Ground-state bootstrap of coupled anharmonic modes

On the whole of ℝ³, with ħ = 1, H = ½(p_x² + p_y² + p_z²) + V and
  V = 2x² + 0.5x⁴ − 2y² + 0.25y⁴ + z² + 0.1z⁴ + 0.5x²y² + 0.25xz³.
Bound the ground energy E₀ on both sides.

Bounds, including derived ones, are rounded outwards (lower ones down, upper ones up). Widths, growth factors and percentages come from the printed numbers.

The ground state is invariant under y → −y and (x, z) → (−x, −z). The partial derivatives of V are
  V_x = 2x³ + xy² + 0.25z³ + 4x
  V_y = x²y + y³ − 4y
  V_z = 0.75xz² + 0.4z³ + 2z
Stationarity, ⟨[H, O]⟩ = 0, gives
  O = xp_x: ⟨p_x²⟩ = 2⟨x⁴⟩ + ⟨x²y²⟩ + 0.25⟨xz³⟩ + 4⟨x²⟩
  O = yp_y: ⟨p_y²⟩ = ⟨x²y²⟩ + ⟨y⁴⟩ − 4⟨y²⟩
  O = zp_z: ⟨p_z²⟩ = 0.75⟨xz³⟩ + 0.4⟨z⁴⟩ + 2⟨z²⟩
  O = xp_z − zp_x: −2⟨x³z⟩ + 0.75⟨x²z²⟩ − ⟨xy²z⟩ + 0.4⟨xz³⟩ − 0.25⟨z⁴⟩ − 2⟨xz⟩ = 0
So E₀ = ⟨ε⟩, with ε = 1.5x⁴ + 1.5x²y² + 0.75xz³ + 0.75y⁴ + 0.3z⁴ + 4x² − 4y² + 2z².

Every state has ⟨O†O⟩ ≥ 0, and the ground state also has ⟨O†[H, O]⟩ ≥ 0, as O cannot lower its energy. For O = ∂_x + W, with a polynomial W, these are ⟨P⟩ ≥ 0 and ⟨N⟩ ≥ 0, where
  P = xV_x + W² − W_x, N = ½V_xx − 2WV_x + 0.5|∇W|², and likewise in the other variables.

From below:
  O = ∂_x + 2.8x + 0.1z: P₁ = 2x⁴ + x²y² + 0.25xz³ + 11.84x² + 0.56xz + 0.01z² − 2.8
  O = ∂_y + 0.1y: P₂ = x²y² + y⁴ − 3.99y² − 0.1
  O = ∂_z + 0.1x + 1.4z: P₃ = 0.75xz³ + 0.4z⁴ + 0.01x² + 0.28xz + 3.96z² − 1.4
  ε − 0.5P₁ − 0.5P₂ − 0.5P₃ = 0.5x⁴ + 0.5x²y² + 0.25xz³ + 0.25y⁴ + 0.1z⁴ − 1.925x² − 0.42xz − 2.005y² + 0.015z² + 2.15
This equals −1.96 + Σ vᵀGv, where the positive pivots of G's Gaussian elimination show that it is a sum of squares:
  v = (z², y², xz, x², 1), G = [0.1, −0.013, 0.125, −0.11, 0.0075; −0.013, 0.25, 0.029, 0.232, −1.0025; 0.125, 0.029, 0.22, 0, −0.21; −0.11, 0.232, 0, 0.5, −0.9625; 0.0075, −1.0025, −0.21, −0.9625, 4.11], pivots ≈ 0.10, 0.25, 0.056, 0.016, 0.037
  v = (yz, xy), G = [0.026, −0.029; −0.029, 0.036], pivots ≈ 0.026, 0.0037
Hence E₀ ≥ −1.96.

From above:
  O = ∂_x + 2.7x: N₄ = −10.8x⁴ − 5.4x²y² − 1.35xz³ − 18.6x² + 0.5y² + 5.645
  O = ∂_y + 0.6y: N₅ = −1.2x²y² − 1.2y⁴ + 0.5x² + 6.3y² − 1.82
  O = ∂_z + 1.6z: N₆ = −2.4xz³ − 1.28z⁴ + 0.75xz − 5.8z² + 2.28
  −ε − 0.2N₄ − 0.63N₅ − 0.34N₆ = 0.66x⁴ + 0.336x²y² + 0.336xz³ + 0.006y⁴ + 0.1352z⁴ − 0.595x² − 0.255xz − 0.069y² − 0.028z² − 0.7576
This equals −1 + Σ vᵀGv:
  v = (z², y², xz, x², 1), G = [0.1352, −0.0028, 0.168, −0.14, −0.014; −0.0028, 0.006, 0.015, 0.053, −0.0345; 0.168, 0.015, 0.28, 0, −0.1275; −0.14, 0.053, 0, 0.66, −0.2975; −0.014, −0.0345, −0.1275, −0.2975, 0.2424], pivots ≈ 0.14, 0.0059, 0.014, 0.069, 0.033
  v = (yz, xy), G = [0.0056, −0.015; −0.015, 0.23], pivots ≈ 0.0056, 0.19
Hence E₀ ≤ 1.

Give weight 1 to x, y and z and weight 2 to each momentum. Both conditions, for all O up to a total weight, and stationarity, for products of two such O, form a semidefinite program in the moments. Its least and greatest ⟨H⟩ bound E₀, and its duals are checked exactly. The width between the bounds is relative to the zero-point energy, E₀ − min V ≈ 3.49.

constraints | free moments | lower | upper | width | seconds
⟨V⟩ with position moments only | 13 | −4.0001 | none | — | 0.03
weight 2, without ⟨O†[H, O]⟩ ≥ 0 | 12 | −1.90 | none | — | 0.05
weight 2 (13 operators) | 12 | −1.90 | 0.93 | 0.81 | 0.07
weight 3 (32 operators) | 32 | −0.66 | 0.74 | 0.40 | 0.2
weight 4 (71 operators) | 65 | −0.524 | −0.17 | 0.10 | 1
weight 5 (140 operators) | 129 | −0.5133 | −0.485 | 0.0081 | 10
weight 6 (259 operators) | 225 | −0.51220 | −0.5046 | 0.0022 | 150

Trial states give E₀ ≤ −0.5064 (Hartree product) and E₀ ≤ −0.51207 (34 oscillator states a variable).

With constraints left out at weight 4, each bound's distance from the opposite end of the best interval, [−0.51220, −0.51207], grows by the factor in brackets:

restriction | lower | upper
momenta appear in no product | −1.03 (×43) | 0.87 (×4.0)
no product of two momenta | −0.559 (×3.9) | −0.03 (×1.4)
no O of weight 4 acts on x | −0.532 (×1.7) | −0.01 (×1.5)
no O of weight 4 acts on y | −0.66 (×12) | 0.74 (×3.7)
no O of weight 4 acts on z | −0.525 (×1.1) | −0.03 (×1.4)

The same constraints bound other means. The further columns are uncertified.

mean of | certified at weight 4 | a loose optimum at weight 2, without ⟨O†[H, O]⟩ ≥ 0 | Hartree product state
x² | [0.1735, 0.1829] | 0.1788 | 0.17
y² | [2.69, 3.43] | 3.87 | 3.38
z² | [0.32548, 0.32562] | 0.37 | 0.32
x²y² | [0.45, 0.58] | 0.42 | 0.58
y²z² | [0.87, 1.12] | 0.51 | 1.10
xz | [−0.00666, −0.00607] | −0.0090 | 0 within 10⁻⁴
x⁴ | [0.089, 0.100] | 0.4845 | 0.088
p_x² | [1.384, 1.449] | 1.40 | 1.45

The loose optimum has ⟨x⁴⟩/⟨x²⟩² = 15.16, while the true ratio is in [2.66, 3.33]. A Gaussian with variances 0.17, 0.2 and 0.32, centred at (0, −1.8, 0), gives E₀ ≤ −0.4762, above the best upper bound by 1.0% of the zero-point energy. The harmonic approximation min V + ½Σω, with min V ≈ −4 and ω ≈ 1.414, 2.828, 2.828, gives −0.465, which is provably too high.